Handy–Bessis bounds for the potential 2/r − 0.5r³ − r⁴ + r⁶ (four dimensions, ℓ = 1)

A particle in four dimensions has H = ½p² + V(r), with V = 2/r − 0.5r³ − r⁴ + r⁶ and ħ = m = 1. Its angular momentum is ℓ = 1. Bound the lowest level of this sector, E₀.

Bounds, including derived ones, are rounded outwards (lower ones down, upper ones up). Widths come from the printed numbers.

The reduced radial function u obeys −0.5u″ + Uu = Eu, with U = 1.875r⁻² + 2r⁻¹ − 0.5r³ − r⁴ + r⁶, and vanishes at the origin like r^(5/2). The lowest state has no node, so μₜ = ∫rᵗ Gu dr, with G = r^(5/2), are the moments of a positive measure. For a test function Gh, (H − E)Gh = GR with
  R = −0.5h″ − 2.5r⁻¹h′ + (r⁶ − r⁴ − 0.5r³ + 2r⁻¹ − E)h.
At E = E₀, ∫GRu dr = 0. Taking h = rᵗ gives
  μₜ₊₆ − μₜ₊₄ − 0.5μₜ₊₃ − Eμₜ + 2μₜ₋₁ − 0.5t(t + 4)μₜ₋₂ = 0
With μ₀ = 1, in terms of E, μ₁, μ₋₁, μ₂, μ₃, μ₄ and μ₅,
  μ₆ = E − 2μ₋₁ + 0.5μ₃ + μ₄
  μ₇ = −2 + Eμ₁ + 2.5μ₋₁ + 0.5μ₄ + μ₅
  μ₈ = 6 + E − 2μ₁ − 2μ₋₁ + Eμ₂ + 0.5μ₃ + μ₄ + 0.5μ₅
  μ₉ = −2 + 0.5E + 10.5μ₁ + Eμ₁ + 1.5μ₋₁ − 2μ₂ + 0.25μ₃ + Eμ₃ + μ₄ + μ₅

Their Hankel matrix must be positive, also when weighted by r⁻¹. For instance,
  μ₄μ₆ − μ₅² = Eμ₄ + 0.5μ₃μ₄ + μ₄² − 2μ₄μ₋₁ − μ₅² ≥ 0
  μ₅μ₇ − μ₆² = −E² − Eμ₃ − 2Eμ₄ − 2μ₅ + 4Eμ₋₁ + Eμ₁μ₅ − 0.25μ₃² − μ₃μ₄ + 2μ₃μ₋₁ − μ₄² + 0.5μ₄μ₅ + 4μ₄μ₋₁ + μ₅² + 2.5μ₅μ₋₁ − 4μ₋₁² ≥ 0
Where that fails, some h has R > 0, which the integral above forbids at E₀. At E = 5,
  h = r² − 4r + 4.04
  h′ = 2r − 4
  h″ = 2
  R = r⁸ − 4r⁷ + 3.04r⁶ + 3.5r⁵ − 2.04r⁴ − 2.02r³ − 5r² + 22r − 34.2 + 18.08r⁻¹
R is positive for r > 0, with minimum 0.059 at r ≈ 1.14. As h > 0 too, the local energy E + R/h exceeds E, and E₀ > 5 (Barta).
At E = 7.2,
  h = r⁴ − 6r³ + 12.4r² − 9.5r + 1.42
  h′ = 4r³ − 18r² + 24.8r − 9.5
  h″ = 12r² − 36r + 24.8
  R = r¹⁰ − 6r⁹ + 11.4r⁸ − 4r⁷ − 7.98r⁶ + 3.3r⁵ − 3.87r⁴ + 44.49r³ − 117.28r² + 156.2r − 103.624 + 26.59r⁻¹
R is positive for r > 0, with minimum 0.071 at r ≈ 0.815. Here h changes sign at r ≈ 0.194 and 1.79. Kept only where h < 0, so that hR < 0, the test function is a trial state of energy below E, so E₀ < 7.2.
The table has the best bounds found as more moments are used, each with an exactly checked h. Diagonalization guides the search for E. The interval's width is relative to the first excitation energy in this sector, E₁ − E₀ ≈ 7.62.

moments up to | matrix size | E₀ | width | seconds
r⁶ | 4 | ≥ 1.4 | — | 0.04
r⁸ | 5 | ≥ 5.3 | — | 0.04
r¹⁰ | 6 | [5.5, 6.95] | 0.19 | 0.06
r¹² | 7 | [6.33, 6.85] | 0.068 | 0.07
r¹⁴ | 8 | [6.39, 6.512] | 0.016 | 0.1
r¹⁶ | 9 | [6.448, 6.482] | 0.0045 | 0.1
r²⁰ | 11 | [6.4627, 6.4649] | 2.9×10⁻⁴ | 0.2
r²⁴ | 13 | [6.46398, 6.464101] | 1.6×10⁻⁵ | 0.2
r²⁸ | 15 | [6.464070, 6.4640772] | 9.4×10⁻⁷ | 0.3
r³² | 17 | [6.46407554, 6.46407587] | 4.3×10⁻⁸ | 0.5

With moments up to r¹²: without the matrix weighted by r⁻¹, only E₀ ≥ 3.2 is found. Any positive factor may multiply both the measure and the test function, which changes the recursion. With moments up to r¹², and factors scaled to the diagonalized state's size:

factor | E₀ | width
exp(−r) | [6.11, 6.66] | 0.072
exp(−3r) | [6.21, 7.0] | 0.10
exp(−7r) | [5.5, 7.2] | 0.22
exp(−0.5r²) | [6.22, 6.54] | 0.042
exp(−r²) | [6.36, 6.62] | 0.034
exp(−3r²) | [6.37, 7.2] | 0.11

With the factor exp(−r²),
  R = −0.5h″ + (2r − 2.5r⁻¹)h′ + (r⁶ − r⁴ − 0.5r³ − 2r² + 6 + 2r⁻¹ − E)h
  μₜ₊₆ − μₜ₊₄ − 0.5μₜ₊₃ − 2μₜ₊₂ + [2(t + 3) − E]μₜ + 2μₜ₋₁ − 0.5t(t + 4)μₜ₋₂ = 0
At E = 6.3,
  h = r⁶ + 30r⁵ − 140r⁴ + 180r³ − 60r² − 8.2r + 42.9
  h′ = 6r⁵ + 150r⁴ − 560r³ + 540r² − 120r − 8.2
  h″ = 30r⁴ + 600r³ − 1680r² + 1080r − 120
  R = r¹² + 30r¹¹ − 141r¹⁰ + 149.5r⁹ + 63r⁸ − 178.2r⁷ + 304.6r⁶ − 28.8r⁵ − 966.8r⁴ + 65.95r³ + 2292.2r² − 2023.94r + 330.73 + 106.3r⁻¹
R is positive for r > 0, with minimum 0.14 at r ≈ 1.27. Also h > 0, so E₀ > 6.3.
At E = 6.7,
  h = r⁶ − 8r⁵ + 24r⁴ − 34r³ + 25r² − 10.3r + 0.73
  h′ = 6r⁵ − 40r⁴ + 96r³ − 102r² + 50r − 10.3
  h″ = 30r⁴ − 160r³ + 288r² − 204r + 50
  R = r¹² − 8r¹¹ + 23r¹⁰ − 26.5r⁹ + 3r⁸ + 27.7r⁷ − 43.97r⁶ − 6.6r⁵ + 83.62r⁴ + 68.035r³ − 370.96r² + 393.61r − 171.111 + 27.21r⁻¹
R is positive for r > 0, with minimum 0.031 at r ≈ 1.02. Here h changes sign at r ≈ 0.0873 and 1.93, so E₀ < 6.7.

moments up to | E₀ with this factor | width | seconds
r⁶ | ≥ 4.8 | — | 0.03
r⁸ | [4.9, 7.4] | 0.33 | 0.04
r¹⁰ | [6.10, 7.2] | 0.14 | 0.05
r¹² | [6.36, 6.62] | 0.034 | 0.07
r¹⁴ | [6.416, 6.479] | 0.0083 | 0.09
r¹⁶ | [6.4613, 6.477] | 0.0021 | 0.1
r²⁰ | [6.46371, 6.46446] | 9.8×10⁻⁵ | 0.2
r²⁴ | [6.464043, 6.464085] | 5.5×10⁻⁶ | 0.3
r²⁸ | [6.4640743, 6.4640763] | 2.6×10⁻⁷ | 0.4

Together, these bounds put E₀ in [6.46407554, 6.46407587].

Let E* be the lowest level for ℓ = 2. With test functions r^(7/2) exp(−r²) h,
  R = −0.5h″ + (2r − 3.5r⁻¹)h′ + (r⁶ − r⁴ − 0.5r³ − 2r² + 8 + 2r⁻¹ − E)h
  μₜ₊₆ − μₜ₊₄ − 0.5μₜ₊₃ − 2μₜ₊₂ + [2(t + 4) − E]μₜ + 2μₜ₋₁ − 0.5t(t + 6)μₜ₋₂ = 0
  μ₆ = −8 + E − 2μ₋₁ + 2μ₂ + 0.5μ₃ + μ₄
  μ₇ = −2 − 10μ₁ + Eμ₁ + 3.5μ₋₁ + 2μ₃ + 0.5μ₄ + μ₅
  μ₈ = E − 2μ₁ − 2μ₋₁ − 10μ₂ + Eμ₂ + 0.5μ₃ + 3μ₄ + 0.5μ₅
At E = 8.5,
  h = r⁴ − 4.7r³ + 7.3r² − 4.6r + 1.74
  h′ = 4r³ − 14.1r² + 14.6r − 4.6
  h″ = 12r² − 28.2r + 14.6
  R = r¹⁰ − 4.7r⁹ + 6.3r⁸ − 0.4r⁷ − 5.21r⁶ + 10.35r⁵ − 6.54r⁴ − 15.52r³ − 7.33r² + 71.15r − 68.47 + 19.58r⁻¹
R is positive for r > 0, with minimum 0.028 at r ≈ 1.32. Also h > 0, so E* > 8.5.
At E = 8.9,
  h = r⁶ − 7.8r⁵ + 24r⁴ − 37.4r³ + 31.97r² − 14.7r + 2.295
  h′ = 6r⁵ − 39r⁴ + 96r³ − 112.2r² + 63.94r − 14.7
  h″ = 30r⁴ − 156r³ + 288r² − 224.4r + 63.94
  R = r¹² − 7.8r¹¹ + 23r¹⁰ − 30.1r⁹ + 9.87r⁸ + 26.3r⁷ − 47.875r⁶ + 4.535r⁵ + 59.915r⁴ + 100.0125r³ − 460.283r² + 552.67r − 287.2255 + 56.04r⁻¹
R is positive for r > 0, with minimum 0.0017 at r ≈ 1.20. Here h changes sign at r ≈ 0.280 and 2.07, so E* < 8.9.
Moments up to r²⁸ put E* in [8.8031714, 8.80317298], and E* − E₀ in [2.33909553, 2.33909744].